Three lower bounds compared for a quartic single well

(a) A particle on the line has H = −d²/dx² + V with V = x⁴/2 + x²/4 + 4x (ħ²/2m = 1). E₀ is its lowest energy. Bound E₀ by a solvable potential, by a factorization and by Temple's inequality.
(b) As in (a), with V = x⁴ + x²/4 + 4x.

Bounds are rounded outwards (lower ones down, upper ones up), and energy variances are rounded up. Gaps, percentages and ratios of misses come from the rounded numbers as printed.

(a) The harmonic potential V₀ = 16x²/9 + 32x/9 has levels eₙ = (4/3)(2n + 1) − 16/9. Since
  V − V₀ + 7/4 = x⁴/2 − 55x²/36 + 4x/9 + 7/4 = (1/2)(x² − 5/3)² + (5/36)(x + 8/5)² + 1/180 ≥ 0
min–max gives E₀ ≥ −4/9 − 7/4 = −79/36.

For real W(x), integrating ‖ψ′ + Wψ‖² by parts gives H = A†A + U, with A = d/dx + W and U = V + W′ − W². As A†A ≥ 0, E₀ ≥ inf U, and a number lies under U if the difference can be written with no negative term. With W = bx² + a, U = (1/2 − b²)x⁴ + (1/4 − 2ab)x² + (2b + 4)x − a², and inf U is largest near a = 0.725 and b = −0.707. For W = 2/3 − 2x²/3,
  W′ = −4x/3 and W² = 4x⁴/9 − 8x²/9 + 4/9
  U = x⁴/18 + 41x²/36 + 8x/3 − 4/9
  U + 77/40 = x⁴/18 + 41x²/36 + 8x/3 + 533/360 = (x + 1)²[(1/18)(x − 1)² + 5/12] + (5/6)(x + 11/10)² ≥ 0
so E₀ ≥ −77/40 = −1.925.

Let E₁ be the next level. The harmonic potential V₀ = 49x²/25 + 98x/25 has levels eₙ = (7/5)(2n + 1) − 49/25. Since
  V − V₀ + 8/5 = x⁴/2 − 171x²/100 + 2x/25 + 8/5 = (1/2)(x² − 7/4)² + (1/25)(x + 1)² + 23/800 ≥ 0
min–max gives E₁ ≥ 56/25 − 8/5 = 16/25 > 3/5. If E₁ ≥ ρ, then (H − E₀)(H − ρ) ≥ 0, so a state of mean energy η < ρ and variance σ² gives Temple's bounds η − σ²/(ρ − η) ≤ E₀ ≤ η.

For ψ = φ = e^(−(x + 1)²), (H + 1)ψ = (x⁴/2 − 15x²/4 − 4x − 1)φ. Averaging over the normalized φ², x is Gaussian with mean −1 and variance 1/4, so ⟨x⟩ = −1, ⟨x²⟩ = 5/4, ⟨x³⟩ = −7/4, ⟨x⁴⟩ = 43/16, ⟨x⁵⟩ = −71/16, ⟨x⁶⟩ = 499/64 and ⟨x⁸⟩ = 7193/256. Then
  (ψ, (H + 1)ψ) = ⟨x⁴/2 − 15x²/4 − 4x − 1⟩ = 43/32 − 75/16 + 4 − 1 = −11/32
  ‖(H + 1)ψ‖² = ⟨x⁸/4 − 15x⁶/4 − 4x⁵ + 209x⁴/16 + 30x³ + 47x²/2 + 8x + 1⟩ = 7193/1024 − 7485/256 + 71/4 + 8987/256 − 105/2 + 235/8 − 8 + 1 = 529/1024
so η = −1 − 11/32 = −43/32 and σ² = 529/1024 − (11/32)² = 51/128. Thus E₀ ≥ −43/32 − (51/128)/(3/5 + 43/32) = −15413/9952 > −1.549.

So −1.549 ≤ E₀ ≤ −1.343, a gap of 10% of the zero-point energy (2.03). Numerically (uncertified) E₀ ≈ −1.3748. On the same scale the lower bounds −2.195, −1.925 and −1.549 miss it by 40%, 27% and 8.6%, and the upper by 1.6%. Here Temple's inequality comes 0.5502/0.1742 ≈ 3.2 times closer than the factorization.

(b) The harmonic potential V₀ = 49x²/25 + 98x/25 has levels eₙ = (7/5)(2n + 1) − 49/25. Since
  V − V₀ + 5/6 = x⁴ − 171x²/100 + 2x/25 + 5/6 = (x² − 7/8)² + (1/25)(x + 1)² + 133/4800 ≥ 0
min–max gives E₀ ≥ −14/25 − 5/6 = −209/150.

With W = kx² + bx + a, U = (1 − k²)x⁴ − 2bkx³ + (−2ak − b² + 1/4)x² + (−2ab + 2k + 4)x + b − a², and inf U is largest near a = 1.21, b = 0.911 and k = −0.730. For W = −3x²/4 + 7x/8 + 19/16,
  W′ = 7/8 − 3x/2 and W² = 9x⁴/16 − 21x³/16 − 65x²/64 + 133x/64 + 361/256
  U = 7x⁴/16 + 21x³/16 + 81x²/64 + 27x/64 − 137/256
  U + 7/12 = (7/16)(x + 1/4)²(x + 5/4)² + (1/128)(x + 3/4)² + 13/12288 ≥ 0
so E₀ ≥ −7/12 > −0.584.

The harmonic potential V₀ = 25x²/9 + 100x/27 has levels eₙ = (5/3)(2n + 1) − 100/81. Since
  V − V₀ + 2 = x⁴ − 91x²/36 + 8x/27 + 2 = (x² − 4/3)² + (5/36)(x + 16/15)² + 26/405 ≥ 0
min–max gives E₁ ≥ 305/81 − 2 = 143/81 > 5/3.

For ψ = (1 + x/3)φ with φ = e^(−(x + 1)²), Hψ = (x⁵/3 + x⁴ − 5x³/4 − 61x²/12 − 10x/3 − 2/3)φ. Averaging over the normalized φ², x is Gaussian with mean −1 and variance 1/4, so ⟨x⟩ = −1, ⟨x²⟩ = 5/4, ⟨x³⟩ = −7/4, ⟨x⁴⟩ = 43/16, ⟨x⁵⟩ = −71/16, ⟨x⁶⟩ = 499/64, ⟨x⁷⟩ = −925/64, ⟨x⁸⟩ = 7193/256, ⟨x⁹⟩ = −14593/256 and ⟨x¹⁰⟩ = 123109/1024. Then
  ‖ψ‖² = ⟨x²/9 + 2x/3 + 1⟩ = 5/36 − 2/3 + 1 = 17/36
  (ψ, Hψ) = ⟨x⁶/9 + 2x⁵/3 + 7x⁴/12 − 53x³/18 − 223x²/36 − 32x/9 − 2/3⟩ = 499/576 − 71/24 + 301/192 + 371/72 − 1115/144 + 32/9 − 2/3 = −65/288
  ‖Hψ‖² = ⟨x¹⁰/9 + 2x⁹/3 + x⁸/6 − 53x⁷/9 − 1559x⁶/144 + 403x⁵/72 + 4729x⁴/144 + 320x³/9 + 161x²/9 + 40x/9 + 4/9⟩ = 123109/9216 − 14593/384 + 7193/1536 + 49025/576 − 777941/9216 − 28613/1152 + 203347/2304 − 560/9 + 805/36 − 40/9 + 4/9 = 153/512
so η = (−65/288)/(17/36) = −65/136 and σ² = (153/512)/(17/36) − (65/136)² < 0.405. Thus E₀ ≥ −65/136 − 0.405/(5/3 + 65/136) > −0.667.

So −0.584 ≤ E₀ ≤ −0.477, a gap of 4.8% of the zero-point energy (2.25). Numerically (uncertified) E₀ ≈ −0.5092. On the same scale the lower bounds −1.394, −0.584 and −0.667 miss it by 39%, 3.3% and 7.0%, and the upper by 1.4%. Here the factorization comes 0.1578/0.0748 ≈ 2.1 times closer than Temple's inequality.